The vorticity at which a superconducting ring nucleates in a non-uniform field

The linearized Ginzburg–Landau operator H = (−i∇ − A)² acts on the continuum ring 1/2 < r < 1, with ∂ψ/∂r = 0 at r = 1/2 and ∂ψ/∂r = −½ψ at r = 1. The field is B = 14 − 4r², in the hole too, so A_φ = 7r − r³. Which angular factor e^(imφ) has the lowest level E, and what is E?

Bounds are rounded outwards (lower ones down, upper ones up). Gaps come from the printed numbers.

The enclosed flux is Φ = 7r² − r⁴ quanta, and sector m has the potential (m − Φ)²/r². Since 1.6875 ≤ Φ ≤ 6, any m < 1 or m > 6 has a higher potential everywhere than the nearer of those two, and can't be lowest. Put r = 1/2 + ½x and call the radial function f(x). For f > 0 obeying the boundary conditions, a sector's lowest level lies within the range of Hf/f (Barta). When its numerator and denominator are expanded in x^j(1 − x)^(n − j), with n the larger degree, Hf/f is a weighted mean of the ratios of their coefficients. Numerical solutions suggest separating the sectors at 4.4.

m = 3: Hf = [−(256 + 512x + 256x²)f″ − (256 + 256x)f′ + (441 − 2184x + 1780x² + 2456x³ + 110x⁴ − 280x⁵ − 28x⁶ + 8x⁷ + x⁸)f]/(64 + 128x + 64x²), with f′(1) = −(1/4)f(1) and f′(0) = 0.
  f = 81 + 26x² − 159x³ + 189x⁴ − 91x⁵ + 18x⁶, f′ = 52x − 477x² + 756x³ − 455x⁴ + 108x⁵,
  Hf/f = (22409 + 27384x + 158974x² − 450463x³ + 621731x⁴ − 416479x⁵ − 12698x⁶ + 238770x⁷ − 126793x⁸ − 14062x⁹ + 20922x¹⁰ − 1139x¹¹ − 1043x¹² + 53x¹³ + 18x¹⁴)/(5184 + 10368x + 6848x² − 6848x³ − 6592x⁴ + 8192x⁵ + 1600x⁶ − 3520x⁷ + 1152x⁸).
The ratios are 22409/5184 ≈ 4.32, 341110/82944 ≈ 4.11, 2554185/613376 ≈ 4.16, 11750053/2771008 ≈ 4.24, 36422155/8524480 ≈ 4.27, 80442024/18863680 ≈ 4.26, 131120056/30949696 ≈ 4.24, 160904912/38259904 ≈ 4.21, 149831568/35847936 ≈ 4.18, 105627648/25375424 ≈ 4.16, 55654272/13386176 ≈ 4.16, 21312000/5115392 ≈ 4.17, 5613824/1342208 ≈ 4.18, 908288/217088 ≈ 4.18, 67584/16384 ≈ 4.13, all below 4.4.

m = 1: Hf = [−(256 + 512x + 256x²)f″ − (256 + 256x)f′ + (121 + 1144x + 3188x² + 2200x³ + 46x⁴ − 280x⁵ − 28x⁶ + 8x⁷ + x⁸)f]/(64 + 128x + 64x²).
  f = 5 − 2x² + x³, f′ = −4x + 3x²,
  Hf/f = (1629 + 7256x + 13906x² + 6529x³ − 5002x⁴ − 2612x⁵ + 1968x⁶ + 646x⁷ − 219x⁸ − 44x⁹ + 6x¹⁰ + x¹¹)/(320 + 640x + 192x² − 192x³ + 64x⁵).
The ratios are 1629/320 ≈ 5.09, 25175/4160 ≈ 6.05, 176061/24192 ≈ 7.28, 726988/83136 ≈ 8.74, 1956136/187776 ≈ 10.42, 3589648/293056 ≈ 12.25, 4580144/322944 ≈ 14.18, 4066752/251712 ≈ 16.16, 2467968/136256 ≈ 18.11, 978176/48896 ≈ 20.01, 228864/10496 ≈ 21.80, 24064/1024 ≈ 23.50, all above 4.4.

m = 2: Hf = [−(256 + 512x + 256x²)f″ − (256 + 256x)f′ + (25 − 520x + 2484x² + 2328x³ + 78x⁴ − 280x⁵ − 28x⁶ + 8x⁷ + x⁸)f]/(64 + 128x + 64x²).
  f = 6 − 5x² + 3x³, f′ = −10x + 9x²,
  Hf/f = (2710 − 48x + 8379x² + 9731x³ − 13512x⁴ − 5868x⁵ + 6426x⁶ + 1682x⁷ − 694x⁸ − 124x⁹ + 19x¹⁰ + 3x¹¹)/(384 + 768x + 64x² − 448x³ + 64x⁴ + 192x⁵).
The ratios are 2710/384 ≈ 7.06, 29762/4992 ≈ 5.96, 156949/28864 ≈ 5.44, 530132/98048 ≈ 5.41, 1254520/217664 ≈ 5.76, 2117792/332160 ≈ 6.38, 2528080/356416 ≈ 7.09, 2094016/269824 ≈ 7.76, 1170176/141888 ≈ 8.25, 421376/49664 ≈ 8.48, 89344/10496 ≈ 8.51, 8704/1024 ≈ 8.50, all above 4.4.

m = 4: Hf = [−(256 + 512x + 256x²)f″ − (256 + 256x)f′ + (1369 − 3848x + 1076x² + 2584x³ + 142x⁴ − 280x⁵ − 28x⁶ + 8x⁷ + x⁸)f]/(64 + 128x + 64x²).
  f = 62 + 131x² − 308x³ + 380x⁴ − 435x⁵ + 448x⁶ − 313x⁷ + 124x⁸ − 21x⁹, f′ = 262x − 924x² + 1520x³ − 2175x⁴ + 2688x⁵ − 2191x⁶ + 992x⁷ − 189x⁸,
  Hf/f = (17806 + 33296x + 127267x² − 552540x³ + 1869244x⁴ − 3488051x⁵ + 3302282x⁶ − 1214397x⁷ − 340306x⁸ + 591901x⁹ − 422117x¹⁰ + 142846x¹¹ + 35340x¹² − 25789x¹³ + 352x¹⁴ + 1267x¹⁵ − 44x¹⁶ − 21x¹⁷)/(3968 + 7936x + 12352x² − 2944x³ − 6720x⁴ + 1088x⁵ − 2688x⁶ + 9472x⁷ − 3456x⁸ − 5504x⁹ + 5248x¹⁰ − 1344x¹¹).
The ratios are 17806/3968 ≈ 4.49, 335998/75392 ≈ 4.46, 3081619/678976 ≈ 4.54, 17460065/3832896 ≈ 4.56, 68520759/15137024 ≈ 4.53, 199219714/44263488 ≈ 4.50, 445645581/99047488 ≈ 4.50, 781518840/172997056 ≈ 4.52, 1082835829/238555776 ≈ 4.54, 1187958500/261078720 ≈ 4.55, 1031017000/226755392 ≈ 4.55, 705165184/155452416 ≈ 4.54, 376720912/83134208 ≈ 4.53, 154331840/33979520 ≈ 4.54, 46811392/10259776 ≈ 4.56, 9867776/2158592 ≈ 4.57, 1285376/282880 ≈ 4.54, 78336/17408 ≈ 4.50, all above 4.4.

m = 5: Hf = [−(256 + 512x + 256x²)f″ − (256 + 256x)f′ + (2809 − 5512x + 372x² + 2712x³ + 174x⁴ − 280x⁵ − 28x⁶ + 8x⁷ + x⁸)f]/(64 + 128x + 64x²).
  f = 5 + 20x² − 26x³ + 9x⁴, f′ = 40x − 78x² + 36x³,
  Hf/f = (3805 − 18344x + 109752x² − 174322x³ + 140039x⁴ − 6440x⁵ − 63824x⁶ + 14324x⁷ + 8291x⁸ − 1632x⁹ − 440x¹⁰ + 46x¹¹ + 9x¹²)/(320 + 640x + 1600x² + 896x³ − 1472x⁴ − 512x⁵ + 576x⁶).
The ratios are 3805/320 ≈ 11.89, 27316/4480 ≈ 6.10, 159098/29760 ≈ 5.35, 751378/122496 ≈ 6.13, 2366696/342592 ≈ 6.91, 4968560/676608 ≈ 7.34, 7257952/958400 ≈ 7.57, 7569888/975488 ≈ 7.76, 5613184/706176 ≈ 7.95, 2852608/354432 ≈ 8.05, 921600/117248 ≈ 7.86, 163840/23040 ≈ 7.11, 11264/2048 ≈ 5.50, all above 4.4.

m = 6: Hf = [−(256 + 512x + 256x²)f″ − (256 + 256x)f′ + (4761 − 7176x − 332x² + 2840x³ + 206x⁴ − 280x⁵ − 28x⁶ + 8x⁷ + x⁸)f]/(64 + 128x + 64x²).
  f = 3 + 4x² − 3x³, f′ = 8x − 9x²,
  Hf/f = (12235 − 23064x + 25472x² − 27555x³ + 20818x⁴ + 11516x⁵ − 7780x⁶ − 1714x⁷ + 731x⁸ + 116x⁹ − 20x¹⁰ − 3x¹¹)/(192 + 384x + 448x² + 320x³ − 128x⁴ − 192x⁵).
The ratios are 12235/192 ≈ 63.72, 111521/2496 ≈ 44.68, 467757/14848 ≈ 31.50, 1182588/53312 ≈ 22.18, 1987240/128000 ≈ 15.53, 2334480/214848 ≈ 10.87, 2005328/256000 ≈ 7.83, 1335488/215488 ≈ 6.20, 722688/124992 ≈ 5.78, 304640/47360 ≈ 6.43, 84224/10496 ≈ 8.02, 10752/1024 ≈ 10.50, all above 4.4.

So the ground state has m = 3. Polynomials fitted to flatten Hf/f about the numerical energies, checked exactly, for it and for m = 4, which lies about 0.336 higher:
degree | E ≥ | E ≤ | m = 4 level ≥ | ≤ | E's gap/splitting | seconds
3 | 2.1 | 10.2 | −1 | 15 | 24 | 0.01
4 | 2.8 | 5.7 | 2.6 | 6.5 | 8.6 | 0.02
6 | 4.157 | 4.242 | 4.37 | 4.72 | 0.25 | 0.02
8 | 4.190 | 4.203 | 4.514 | 4.552 | 0.039 | 0.03
11 | 4.19670 | 4.19686 | 4.53224 | 4.53283 | 4.8e-4 | 0.04
15 | 4.19678008 | 4.19678050 | 4.5325322 | 4.5325342 | 1.3e-6 | 0.06

The candidate sectors' lowest levels are about 13.549 (m = 1), 6.978 (m = 2), 4.197 (m = 3), 4.533 (m = 4), 7.270 (m = 5) and 11.939 (m = 6). The commutator bound H ≥ B would claim 10, which is false here: it omits a boundary term.

The lowest sector as B is scaled:
factor | m | lower | upper
0.3 | 1 | 1.4846 | 1.4847
0.55 | 2 | 2.1160 | 2.1161
0.85 | 3 | 3.2675 | 3.2676
1 | 3 | 4.1967 | 4.1968
1.1 | 4 | 4.6798 | 4.6799